Gap of an XYZ ferromagnet at its factorizing field on the square bilayer

Spins ½ sit on the square bilayer (each site has 4 in-plane bonds and 1 interlayer bond). H sums a term h over the bonds: P + Q on in-plane bonds and (1/2)P + (1/2)Q on interlayer bonds, where P projects on |↑↑⟩ − 3|↓↓⟩ and Q on the singlet. Bound the least nonzero level Δ in the limit of large tori.

All bounds are rounded outwards (lower ones down, upper ones up). The percentage width comes from the printed bounds.

In Pauli matrices, h = 1/2 − (2/5)XX′ − (1/10)YY′ − (1/5)(Z + Z′) on in-plane bonds and h = 1/4 − (1/5)XX′ − (1/20)YY′ − (1/10)(Z + Z′) on interlayer bonds. The two uniform products of |↑⟩ ± (√3/3)|↓⟩ have zero energy, and overlap by 1/2 per site. This H also governs the second moments of a random circuit of Haar gates on sites of dimension 2.

Upper bounds. Call one ground state's spin 0 and the orthogonal spin 1. Then h on in-plane bonds gives 01 the energy 4/5 and 11 the energy 2/5, with amplitude −1/5 for 01 ↔ 10 and −√3/5 for 01 ↔ 11; h on interlayer bonds gives 01 the energy 2/5 and 11 the energy 1/5, with amplitude −1/10 for 01 ↔ 10 and −√3/10 for 01 ↔ 11. Waves of a few flips become orthogonal to both ground states on large tori. One flip spread evenly over all sites costs 4 × 3/5 + 1 × 3/10 = 27/10. The normalized uniform waves of one flip, two on in-plane bonds and two on interlayer bonds have the matrix [[27/10,−2√6/5,−√6/10], [−2√6/5,6,0], [−√6/10,0,33/5]], whose lowest level gives Δ ≤ 2.42. Bloch waves of all configurations within 1, 2, 3 moves of one flip (7, 39, 247 per cell, 0.1 s) give 2.42, 2.38, 2.37, and 88.5% of the best one's weight is on single flips. Allowing up to 4 moves gains nothing in the first 3 digits.

Lower bounds come from H² ≥ γH. In H², products of disjoint bonds are ≥ 0, and adjacent ones obey {h,h′} ≥ −c(h + h′), with c set by the worse parity sector of three spins:
in-plane then in-plane, on ↑↑↑, ↓↓↑, ↓↑↓, ↑↓↓: h + h′ = [[2,−3,0,−3], [−3,14,−5,0], [0,−5,10,−5], [−3,0,−5,14]]/10, {h,h′} = [[1,−9,15,−9], [−9,45,−35,17], [15,−35,25,−35], [−9,17,−35,45]]/50, c = 2/5
in-plane then interlayer, on ↑↑↑, ↓↓↑, ↓↑↓, ↑↓↓: h + h′ = [[3,−6,0,−3], [−6,23,−5,0], [0,−5,15,−10], [−3,0,−10,19]]/20, {h,h′} = [[1,−9,15,−9], [−9,45,−35,17], [15,−35,25,−35], [−9,17,−35,45]]/100, c = √2/5 ≤ 0.283
Also h² = h on in-plane bonds and h² = (1/2)h on interlayer bonds. So the weakest bonds, the in-plane ones, are left with γ = 1 − 6 × 2/5 − 2 × 0.283 ≈ −2.0, which proves nothing.

Knabe's argument squares the star of bonds at each site, which counts each adjacent pair once and each h² twice. The star of 5 has gap ≥ 0.377. Then the weakest bonds, the in-plane ones, are left with γ = 0.377 + 0.377 − 1 ≈ −0.25, which proves nothing.
The squares of bonds have gap (10 − 4√2)/5 ≥ 0.868 or (15 − √89)/10 ≥ 0.556. Square each instead, correct the count of h², and pay c for the adjacent pairs left over. Then the weakest bonds, the in-plane ones, are left with γ = 2 × 0.868 + 1 × 0.556 − 2 − 2 × 2/5 ≈ −0.51, which proves nothing.

A semidefinite program instead splits H² − γH, sharing out its nearby products and each P and Q among clusters so that every cluster's operator is ≥ 0:
clusters added | shapes so far | unknown weights | Δ ≥ | seconds
three connected sites | 3 | 8 | fails (≈ −1.9) | 0.02
a site with its neighbours and all their mutual bonds | 4 | 15 | 0.119 | 0.06
loops of 4 sites | 6 | 26 | 0.449 | 0.1
all connected sets of 4 | 16 | 95 | 0.449 | 0.2
all connected sets of 5 | 51 | 533 | 0.643 | 2
two loops with a common bond, up to 7 sites | 55 | 598 | 1.11 | 2
Without the products of disjoint bonds, the last row would give 0.119.

So 1.11 ≤ Δ ≤ 2.37, a width of 53% of the upper bound.